Ground-state bootstrap of an anharmonic well in a magnetic field

A spinless particle of unit mass and charge moves in ℝ², with ħ = 1, in a uniform field B = 4 across the plane. H = ½(p − A)² + V, with A = ½B(−y, x) and
  V = x⁴ + y⁴ + 0.25x.
Bound the ground energy E₀ on both sides.

Bounds, including those on V and trial energies, are rounded outwards (lower ones down, upper ones up). Widths, growth factors and percentages come from the printed numbers, and keep two significant digits.

Expanded,
  H = 0.5p_x² + 0.5p_y² − 2xp_y + 2yp_x + x⁴ + y⁴ + 2x² + 2y² + 0.25x.
Means are averaged over the symmetry y → −y with complex conjugation. The equations of motion are
  i[H, x] = p_x + 2y
  i[H, y] = p_y − 2x
  i[H, p_x] = 2p_y − 4x³ − 4x − 0.25
  i[H, p_y] = −2p_x − 4y³ − 4y
and stationarity gives
  O = y: ⟨p_y⟩ − 2⟨x⟩ = 0
  O = p_x: 2⟨p_y⟩ − 4⟨x³⟩ − 4⟨x⟩ − 0.25 = 0
  O = xy: ⟨xp_y⟩ + ⟨yp_x⟩ − 2⟨x²⟩ + 2⟨y²⟩ = 0
  O = xp_x: ⟨p_x²⟩ + 2⟨xp_y⟩ + 2⟨yp_x⟩ − 4⟨x⁴⟩ − 4⟨x²⟩ − 0.25⟨x⟩ = 0
  O = yp_y: ⟨p_y²⟩ − 2⟨xp_y⟩ − 2⟨yp_x⟩ − 4⟨y⁴⟩ − 4⟨y²⟩ = 0
No operator lowers the ground energy, so ⟨O†[H, O]⟩ ≥ 0:
  O = x − iy: −⟨xp_y⟩ + ⟨yp_x⟩ + 2⟨x²⟩ + 2⟨y²⟩ + 1 ≥ 0
  O = p_x + ip_y: −2⟨p_x²⟩ − 2⟨p_y²⟩ + 4⟨x³p_y⟩ − 4⟨y³p_x⟩ + 4⟨xp_y⟩ − 4⟨yp_x⟩ + 0.25⟨p_y⟩ + 6⟨x²⟩ + 6⟨y²⟩ + 4 ≥ 0
  O = p_x − ip_y: 2⟨p_x²⟩ + 2⟨p_y²⟩ − 4⟨x³p_y⟩ + 4⟨y³p_x⟩ − 4⟨xp_y⟩ + 4⟨yp_x⟩ − 0.25⟨p_y⟩ + 6⟨x²⟩ + 6⟨y²⟩ + 4 ≥ 0
  O = p_x − ix: −⟨p_x²⟩ + 2⟨xp_y⟩ − 2⟨yp_x⟩ − 4⟨x⁴⟩ + 2⟨x²⟩ − 0.25⟨x⟩ + 2.5 ≥ 0
  O = p_y − iy: −⟨p_y²⟩ + 2⟨xp_y⟩ − 2⟨yp_x⟩ − 4⟨y⁴⟩ + 2⟨y²⟩ + 2.5 ≥ 0

The lowest Landau level and V ≥ −0.075, which a sum of squares proves, give E₀ ≥ 1.925. With mixed moments, H equals 2.09 + v†Gv, where the positive pivots of G's Gaussian elimination show that it is a sum of squares:
  v = (p_y, ip_x, y², x², iy, x, 1), G = [0.5, −0.4492, 0, 0, −1.108, −1, 0; −0.4492, 0.5, 0, −0.082, 1, 1.101, 0.03777; 0, 0, 1, 0, 0, 0, −0.2301; 0, −0.082, 0, 1, −0.0039, 0, −0.2305; −1.108, 1, 0, −0.0039, 2.4602, 2.226, 0.0018; −1, 1.101, 0, 0, 2.226, 2.461, 0.043; 0, 0.03777, −0.2301, −0.2305, 0.0018, 0.043, 0.119], pivots ≈ 0.50, 0.096, 1.0, 0.93, 0.0047, 0.0034, 0.0089
So E₀ ≥ 2.09.

By themselves, squares O†O with O above weight 2 add nothing, since their leading terms can't cancel. They count in the rows that impose both ⟨O†O⟩ ≥ 0 and ⟨O†[H, O]⟩ ≥ 0. The weights are 1 for x and y and 2 for each momentum. The table has the least and greatest ⟨H⟩ that the constraints allow, for all O up to a weight, from exactly checked semidefinite duals. The width between them is relative to E₀ − min V ≈ 2.34.

constraints | free moments | lower | upper | width | seconds
squares only | 16 | 2.10 | none | — | 0.02
both, weight 2 | 13 | 2.10 | 2.66 | 0.24 | 0.05
both, weight 3 | 27 | 2.2671 | 2.289 | 0.0094 | 0.1
both, weight 4 | 43 | 2.2682249 | 2.26847 | 1.0×10⁻⁴ | 0.5
both, weight 5 | 70 | 2.26823105 | 2.26823159 | 2.3×10⁻⁷ | 3

A trial state with 46 oscillator states a mode gives E₀ ≤ 2.26823108. With constraints left out at weight 3, each bound's distance from the opposite end of the best interval, [2.26823105, 2.26823108], grows by the factor in brackets:

restriction | lower | upper
momenta appear in no product | 2.245 (×21) | 2.66 (×19)
no O above weight 2 mixes variables | 2.2650 (×2.9) | 2.294 (×1.2)
⟨O†[H, O]⟩ ≥ 0 only to weight 2, stationarity kept | 2.10 (×150) | 2.66 (×19)
⟨O†O⟩ only to weight 2 | 2.10 (×150) | 2.66 (×19)

With ⟨H⟩ at most the trial state's energy, the constraints bound other means, beside uncertified values.

mean of | certified at weight 3 | an optimum with squares only
L = xp_y − yp_x | [0.0272, 0.0347] | 0.018
x² + y² | [0.4114, 0.4153] | 0.46
x | [−0.1158, −0.1085] | −0.093
x² − y² | [0.0060, 0.0123] | 0.00032
(x² + y²)² | [0.3269, 0.3344] | 0.22

The trial states (x + iy)ᵐ exp(−(x² + y²)/4v) have energies
  m = 0: 0.25/v + 4v + 6v² ≤ 2.290 at v = 0.2
  m = 1: 0.5/v − 2 + 8v + 18v² ≤ 2.801 at v = 0.18
At B = 0, weight 3 and a trial state put the ground energy in [1.3214, 1.3257], so the diamagnetic shift is in [0.94253, 0.94684]. Keeping the zero-field state adds B²⟨x² + y²⟩/8 ≈ 1.159, which is 22% above the shift's upper bound. In other fields, at weight 3:

B | E₀ | ⟨xp_y − yp_x⟩
2 | [1.592, 1.630] | [0.004, 0.049]
6 | [3.130, 3.143] | [0.059, 0.122]
8 | [4.0660, 4.0728] | [0.119, 0.177]